Thermal correlation of the spin-½ Heisenberg antiferromagnet in a field on the diamond lattice with two types of bond at T = 6

The infinite diamond lattice has sites A and B in each cell (x,y,z). With a bare letter meaning cell 0, the bonds of type 1 are the translates of A–B and A–B(−1,0,0); those of type 2 are the translates of A–B(0,−1,0) and A–B(0,0,−1). Each site has Pauli matrices σ = (X, Y, Z), and H is the sum of σᵢ·σⱼ over bonds of type 1, (1/2) σᵢ·σⱼ over bonds of type 2 and −2 Zᵢ over sites. Bound ⟨Z₁Z₂⟩, where spin 1 is on A and spin 2 is on B, in any equilibrium state at temperature T = 6 that has all of H's symmetries.

Bounds are rounded outwards (lower ones down, upper ones up), unless marked "about". Gaps come from the printed numbers.

In equilibrium no local operator a can lower the free energy, which gives the energy–entropy balance ⟨a†[H,a]⟩/T ≥ ⟨a†a⟩ ln(⟨a†a⟩/⟨aa†⟩). The right side is convex, and so at least its tangent (1 + t)⟨a†a⟩ − c⟨aa†⟩ whenever c ≥ eᵗ.

Number the nearby sites 3 = B(−1,0,0), 4 = B(0,−1,0), 5 = B(0,0,−1), 6 = A(1,0,0), 7 = A(0,1,0), 8 = A(0,0,1). Then [H, X₁] = −2iZ₁Y₂ + 2iY₁Z₂ − 2iZ₁Y₃ + 2iY₁Z₃ − iZ₁Y₄ + iY₁Z₄ − iZ₁Y₅ + iY₁Z₅ − 4iY₁ and [H, Z₁] = −2iY₁X₂ + 2iX₁Y₂ − 2iY₁X₃ + 2iX₁Y₃ − iY₁X₄ + iX₁Y₄ − iY₁X₅ + iX₁Y₅, and so on. Symmetry, with complex conjugation, reduces the averages needed below to m₁ = ⟨Z₁Z₂⟩, m₂ = ⟨Z₁⟩, m₃ = ⟨X₁X₂⟩, m₄ = ⟨X₁X₄⟩, m₅ = ⟨Z₁Z₄⟩, m₆ = ⟨Z₁Z₂Z₃⟩, m₇ = ⟨Z₁Z₂Z₄⟩, m₈ = ⟨Z₂Z₃⟩, m₉ = ⟨Z₂Z₄⟩, m₁₀ = ⟨X₂X₃⟩ and m₁₁ = ⟨X₂X₄⟩. Each inequality is scaled to whole numbers.

For a lower bound:
a = X₂ + iY₂ + Z₁X₂ + iZ₁Y₂ has ⟨a†a⟩ = 4 − 4m₁, ⟨aa†⟩ = 4 + 4m₁ + 8m₂ and ⟨a†[H,a]⟩ = −8 + 16m₂ − 32m₃ − 16m₄ − 8m₅ − 8m₆ − 8m₇ + 8m₈ + 8m₉, and with t = 1, c = 11/4 gives 5 + 57m₁ + 74m₂ − 16m₃ − 8m₄ − 4m₅ − 4m₆ − 4m₇ + 4m₈ + 4m₉ ≥ 0.
a = X₂ − X₁ − iY₁Z₂ + iZ₁Y₂ has ⟨a†a⟩ = 4 − 4m₁ − 8m₃, ⟨aa†⟩ = 4 + 4m₁ and ⟨a†[H,a]⟩ = 16 − 24m₁ − 48m₃ − 16m₄ − 8m₅ + 8m₈ + 8m₉ + 16m₁₀ + 16m₁₁, and with t = 3/2, c = 9/2 gives 8 + 18m₁ + 9m₃ − 2m₄ − m₅ + m₈ + m₉ + 2m₁₀ + 2m₁₁ ≥ 0.
a = X₂ − iY₂ − Z₁X₂ + iZ₁Y₂ has ⟨a†a⟩ = 4 − 4m₁, ⟨aa†⟩ = 4 + 4m₁ − 8m₂ and ⟨a†[H,a]⟩ = 24 − 32m₁ − 16m₂ − 32m₃ − 16m₄ − 8m₅ + 8m₆ + 8m₇ + 8m₈ + 8m₉, and with t = 2, c = 15/2 gives 33 + 55m₁ − 94m₂ − 8m₃ − 4m₄ − 2m₅ + 2m₆ + 2m₇ + 2m₈ + 2m₉ ≥ 0.
The positive operator (1 − X₂X₄)(1 − Y₂Y₄) gives 1 − m₉ − 2m₁₁ ≥ 0.
The positive operator (1 − X₂X₃)(1 − Y₂Y₃) gives 1 − m₈ − 2m₁₀ ≥ 0.
Added with weights 9, 22, 7, 22, 22, these make 496 + 1294m₁ + 8m₂ − 2m₃ − 144m₄ − 72m₅ − 22m₆ − 22m₇ + 50m₈ + 50m₉ ≥ 0. As no m exceeds 1 in size, m₁ ≥ −433/647, about −0.669.

For an upper bound:
a = X₂ − X₁Z₂ + iY₁ − iZ₁Y₂ has ⟨a†a⟩ = 4 + 4m₁, ⟨aa†⟩ = 4 − 4m₁ and ⟨a†[H,a]⟩ = −8 − 16m₁ + 16m₂ − 16m₃ − 16m₄ − 8m₅ − 8m₈ − 8m₉, and with t = 1/2, c = 5/3 gives −1 − 23m₁ + 4m₂ − 4m₃ − 4m₄ − 2m₅ − 2m₈ − 2m₉ ≥ 0.
a = X₂ + X₁ − iY₁Z₂ − iZ₁Y₂ has ⟨a†a⟩ = 4 + 4m₁, ⟨aa†⟩ = 4 − 4m₁ + 8m₃ and ⟨a†[H,a]⟩ = −8m₁ + 32m₂ − 16m₃ − 16m₄ − 8m₅ − 8m₈ − 8m₉, and with t = 1, c = 11/4 gives 9 − 61m₁ + 16m₂ + 58m₃ − 8m₄ − 4m₅ − 4m₈ − 4m₉ ≥ 0.
The positive operator (1 − Z₄)(1 − Z₁) gives 1 − 2m₂ + m₅ ≥ 0.
The positive operator (1 + Z₂Z₃)(1 − Z₁Z₃) gives 1 − 2m₁ + m₈ ≥ 0.
Added with weights 14, 1, 31, 31, these make 57 − 445m₁ + 10m₂ + 2m₃ − 64m₄ − m₅ − m₈ − 32m₉ ≥ 0. As no m exceeds 1 in size, m₁ ≤ 167/445, about 0.375.

Imposing this for every a on k connected sites, at 12 equally spaced t up to ±1.375, with stationarity and positive density matrices on k + 1 sites, is a semidefinite program. Gaps are relative to the size of the last interval's midpoint, −0.150.
k | shapes of k sites | unknown averages | m₁ ≥ | m₁ ≤ | gap | time
1 | 1 | 5 | −1.000 | 0.831 | 1221% | 0.09 s
2 | 2 | 21 | −0.450 | 0.086 | 357% | 0.3 s
3 | 3 | 175 | −0.300 | −0.0002 | 200% | 9 s

At k = 3, the range is [−1.000, 1.000] without the balance inequalities, [−0.658, 0.098] with only the negative t, [−0.302, 0.006] with only the positive t, and [−0.319, 0.007] with four t up to ±1.125. Leaving out stationarity changes neither end by as much as 0.001. At other temperatures, with the t spaced to suit, it is [−0.047, −0.029] at T = 24, [−0.111, −0.035] at T = 12, [−0.603, 0.105] at T = 3 and [−0.801, 0.186] at T = 3/2.